The saturation field of the spin-½ Heisenberg bond-alternating chain with four-spin exchange

Each cell n ∈ ℤ has spins aₙ and bₙ of length ½ (ħ = 1), and

H = H₀ − h Sᶻ_total, with H₀ = Σₙ [aₙ·bₙ + 0.75 bₙ·aₙ₊₁ − (aₙ·bₙ)(aₙ₊₁·bₙ₊₁) − (bₙ·aₙ₊₁)(bₙ₊₁·aₙ₊₂)].

Bracket h_sat, the least h at which the polarized state is a ground state.

Bounds, and their ratios to the one-magnon threshold h₁, are rounded outwards (lower ones down, upper ones up). Those ratios and the excesses come from the printed numbers.

The polarized state has ⟨H₀⟩ = 1/4 + 0.75 × 1/4 − 2 × 1/16 = 0.3125 per cell. A magnon (one spin lowered by a step) of momentum k costs an eigenvalue of h + T, where the Hermitian matrix T has

T_aa = −0.375, T_bb = −0.375, T_ab = 0.25 + 0.125 e^(−ik).

With u = cos k, det(h + T) = h² − 0.75h − 0.0625u + 0.0625. This is h(h − 0.75) at k = 0 and (h − 0.5)(h − 0.25) at k = π. Over all k, the largest root in h occurs at k = 0. Below it a magnon lowers the energy, so h_sat ≥ h₁ = 0.75, where det(h + T) = −0.0625(u − 1).

N magnons that change H₀ by E prove h_sat ≥ −E/N. On Bloch sums of the magnon pairs a₁a₂, a₁b₂, b₁a₂ and b₁b₂ with momentum 0, H₀ changes by [[−1.25, 0.5, 0.5, −0.5], [0.5, −1, −0.25, 0.5], [0.5, −0.25, −0.75, 0.5], [−0.5, 0.5, 0.5, −1.25]], with lowest level at most −2.4881, so h_sat ≥ 1.2440, above h₁. Each row below limits the span from the first magnon to the last, in sites ordered a₁, b₁, a₂, …, which cramps the larger N.

N | greatest span | states | momentum | mean span | h_sat ≥ | above h₁?
2 | 48 | 96 | 0 | 2.1 | 1.3649 | yes
3 | 24 | 552 | 0 | 4.4 | 1.4720 | yes
4 | 16 | 1120 | 0 | 6.7 | 1.5384 | yes
5 | 12 | 990 | 0 | 8.9 | 1.5774 | yes
6 | 12 | 1584 | 0 | 10.7 | 1.5857 | yes

The six magnons favour a₁a₂a₃b₄b₅b₆ (2.9%), a₁a₂a₃a₄b₅b₆ (2.8%) and a₁a₂b₃b₄b₅b₆ (2.8%), with the rest spread over other configurations. A matrix-product state of bond dimension 16 has ⟨H₀⟩ ≤ −1.21793 and ⟨Sᶻ⟩ ≥ 0.12110 per cell, which gives h_sat ≥ (0.3125 + 1.21793)/(1 − 0.12110) ≥ 1.7413.

From above, H is the sum of the translates of

K = (1/2) (a₁·b₁ + a₂·b₂) + (3/8) (b₁·a₂ + b₂·a₃) − (a₁·b₁)(a₂·b₂) − (b₁·a₂)(b₂·a₃) − h[(1/3) (aᶻ₁ + aᶻ₂ + aᶻ₃) + (1/2) (bᶻ₁ + bᶻ₂)],

whose polarized state lies below all its states with 1, 2, 3 and 4 magnons beyond h ≈ 0.855, 2.120, 1.609 and 0.218 respectively (no larger number needs more than the highest of these), so h_sat ≤ 2.120. Longer runs of sites, and added terms that cancel between translates, give these upper bounds:

best cluster tried of each length | equal shares | best terms added | excess over 1.7413 | time
a₁…a₃ | 2.120 | 1.928 | 11% | 0.1 s
a₁…b₃ | 2.274 | 1.839 | 5.6% | 0.1 s
a₁…a₄ | 1.972 | 1.829 | 5.0% | 0.2 s
a₁…b₄ | 2.065 | 1.793 | 3.0% | 0.5 s
a₁…a₅ | 1.905 | 1.791 | 2.9% | 3 s

So 1.7413 ≤ h_sat ≤ 1.791, which is 2.3 to 2.4 times h₁. The lower bound comes from the matrix-product state, and the upper from the row a₁…a₅, by separate certificates that are not printed.

With coupling g on (aₙ·bₙ)(aₙ₊₁·bₙ₊₁) + (bₙ·aₙ₊₁)(bₙ₊₁·aₙ₊₂), and 2, 3 and 4 magnons kept within spans of only 32, 16 and 10 sites, which can understate or hide their binding:

g | h₁ | reached at | from 2 to 4 magnons | best upper bound on a₁…b₄
−0.25 | 1.5 | k = 0 | 1.5248 (N = 3) | 1.5531
−0.5 | 1.25 | k = 0 | 1.4912 (N = 4) | 1.6022
−1.5 | 0.25 | every k | 1.6154 (N = 4) | 2.0154